Thermal magnetization of the spin-½ Ising antiferromagnet in a tilted field on the square–octagon lattice at T = 3

The infinite square–octagon lattice has sites A, B, C and D in each cell (x,y). The bonds are A–B, A–C, A–D(0,−1), B–C(−1,0), B–D, C–D and their translates, where a bare letter means cell 0. Each site has Pauli matrices X, Y, Z, and H is the sum of ZᵢZⱼ over bonds and −Xᵢ − Zᵢ over sites. Bound ⟨Z₁⟩, where spin 1 is on A, in any equilibrium state at temperature T = 3 that has all of H's symmetries.

Bounds are rounded outwards (lower ones down, upper ones up), unless marked "about". Gaps come from the printed numbers.

In equilibrium no local operator a can lower the free energy, which gives the energy–entropy balance ⟨a†[H,a]⟩/T ≥ ⟨a†a⟩ ln(⟨a†a⟩/⟨aa†⟩). The right side is convex, and so at least its tangent (1 + t)⟨a†a⟩ − c⟨aa†⟩ whenever c ≥ eᵗ.

Number the nearby sites 2 = B, 3 = C, 4 = D(0,−1), 5 = C(−1,0), 6 = D. Then [H, X₁] = 2iY₁Z₂ + 2iY₁Z₃ + 2iY₁Z₄ − 2iY₁ and [H, Z₁] = 2iY₁, and so on. Symmetry, with complex conjugation, reduces the averages needed below to m₁ = ⟨Z₁⟩, m₂ = ⟨Z₁Z₂⟩, m₃ = ⟨X₁⟩, m₄ = ⟨X₁Z₂⟩, m₅ = ⟨Z₁Z₄⟩, m₆ = ⟨Z₁Z₂Z₄⟩, m₇ = ⟨Z₁Z₂Z₃⟩, m₈ = ⟨Z₂Z₄⟩, m₉ = ⟨Z₂Z₃⟩ and m₁₀ = ⟨X₁Z₄⟩. Each inequality is scaled to whole numbers.

For a lower bound:
a = X₁X₂ + iX₁Y₂ + iY₁X₂ − Y₁Y₂ has ⟨a†a⟩ = 4 − 8m₁ + 4m₂, ⟨aa†⟩ = 4 + 8m₁ + 4m₂ and ⟨a†[H,a]⟩ = −16 + 64m₁ − 32m₂ + 8m₃ − 8m₄ − 16m₅ + 16m₆ + 16m₇ − 16m₈ − 16m₉, and with t = 1/4, c = 9/7 gives −109 + 874m₁ − 221m₂ + 56m₃ − 56m₄ − 112m₅ + 112m₆ + 112m₇ − 112m₈ − 112m₉ ≥ 0.
a = X₂ + iY₂ − Z₂ has ⟨a†a⟩ = 3 − 2m₁ − 2m₃, ⟨aa†⟩ = 3 + 2m₁ + 2m₃ and ⟨a†[H,a]⟩ = −8 + 18m₁ − 8m₂ + 6m₃ − 4m₄ − 4m₅ − 2m₁₀, and with t = −1/4, c = 11/14 gives −215 + 762m₁ − 224m₂ + 426m₃ − 112m₄ − 112m₅ − 56m₁₀ ≥ 0.
a = X₂ + iY₂ + Z₂ has ⟨a†a⟩ = 3 − 2m₁ + 2m₃, ⟨aa†⟩ = 3 + 2m₁ − 2m₃ and ⟨a†[H,a]⟩ = 14m₁ − 8m₂ + 2m₃ + 4m₄ − 4m₅ + 2m₁₀, and with t = 1/2, c = 5/3 gives 3 + 66m₁ − 16m₂ − 34m₃ + 8m₄ − 8m₅ + 4m₁₀ ≥ 0.
a = X₂ + iY₂ + Z₁X₂ + iZ₁Y₂ has ⟨a†a⟩ = 4 − 4m₂, ⟨aa†⟩ = 4 + 8m₁ + 4m₂ and ⟨a†[H,a]⟩ = 16m₁ − 8m₂ + 8m₃ − 8m₅ − 8m₆ − 8m₇ + 8m₈ + 8m₉, and with t = 1/2, c = 5/3 gives 1 + 28m₁ + 15m₂ + 4m₃ − 4m₅ − 4m₆ − 4m₇ + 4m₈ + 4m₉ ≥ 0.
The positive operator (1 + Z₄)(1 + Z₁) gives 1 + 2m₁ + m₅ ≥ 0.
Added with weights 3, 1, 25, 84, 965, these make 582 + 9316m₁ − 27m₂ + 80m₃ − 80m₄ − 19m₅ + 44m₁₀ ≥ 0. As no m exceeds 1 in size, m₁ ≥ −208/2329, about −0.089.

For an upper bound:
a = X₂ − iY₂ has ⟨a†a⟩ = 2 + 2m₁, ⟨aa†⟩ = 2 − 2m₁ and ⟨a†[H,a]⟩ = 4 − 8m₁ − 8m₂ + 2m₃ − 4m₅, and with t = 1, c = 11/4 gives 17 − 73m₁ − 16m₂ + 4m₃ − 8m₅ ≥ 0.
The positive operator (1 − Z₃)(1 − Z₁) gives 1 − 2m₁ + m₂ ≥ 0.
The positive operator (1 − Z₄)(1 − Z₁) gives 1 − 2m₁ + m₅ ≥ 0.
Added with weights 1, 15, 8, these make 40 − 119m₁ − m₂ + 4m₃ ≥ 0. As no m exceeds 1 in size, m₁ ≤ 45/119, about 0.378.

Imposing this for every a on k connected sites, at 12 equally spaced t up to ±1.375, with stationarity and positive density matrices on k + 1 sites, is a semidefinite program. Gaps are relative to the last interval's midpoint, 0.135.
k | shapes of k sites | unknown averages | m₁ ≥ | m₁ ≤ | gap | time
1 | 1 | 10 | −0.128 | 0.319 | 331% | 0.07 s
2 | 2 | 43 | 0.046 | 0.211 | 122% | 0.3 s
3 | 2 | 297 | 0.076 | 0.193 | 87% | 7 s

At k = 3, the range is [−0.969, 0.800] without the balance inequalities, [0.033, 0.270] with only the negative t, [0.062, 0.199] with only the positive t, and [0.076, 0.199] with four t up to ±1.125. Leaving out stationarity gives [0.062, 0.210]. At other temperatures, with the t spaced to suit, it is [0.058, 0.073] at T = 12, [0.081, 0.127] at T = 6, [0.045, 0.241] at T = 3/2 and [0.035, 0.244] at T = 3/4.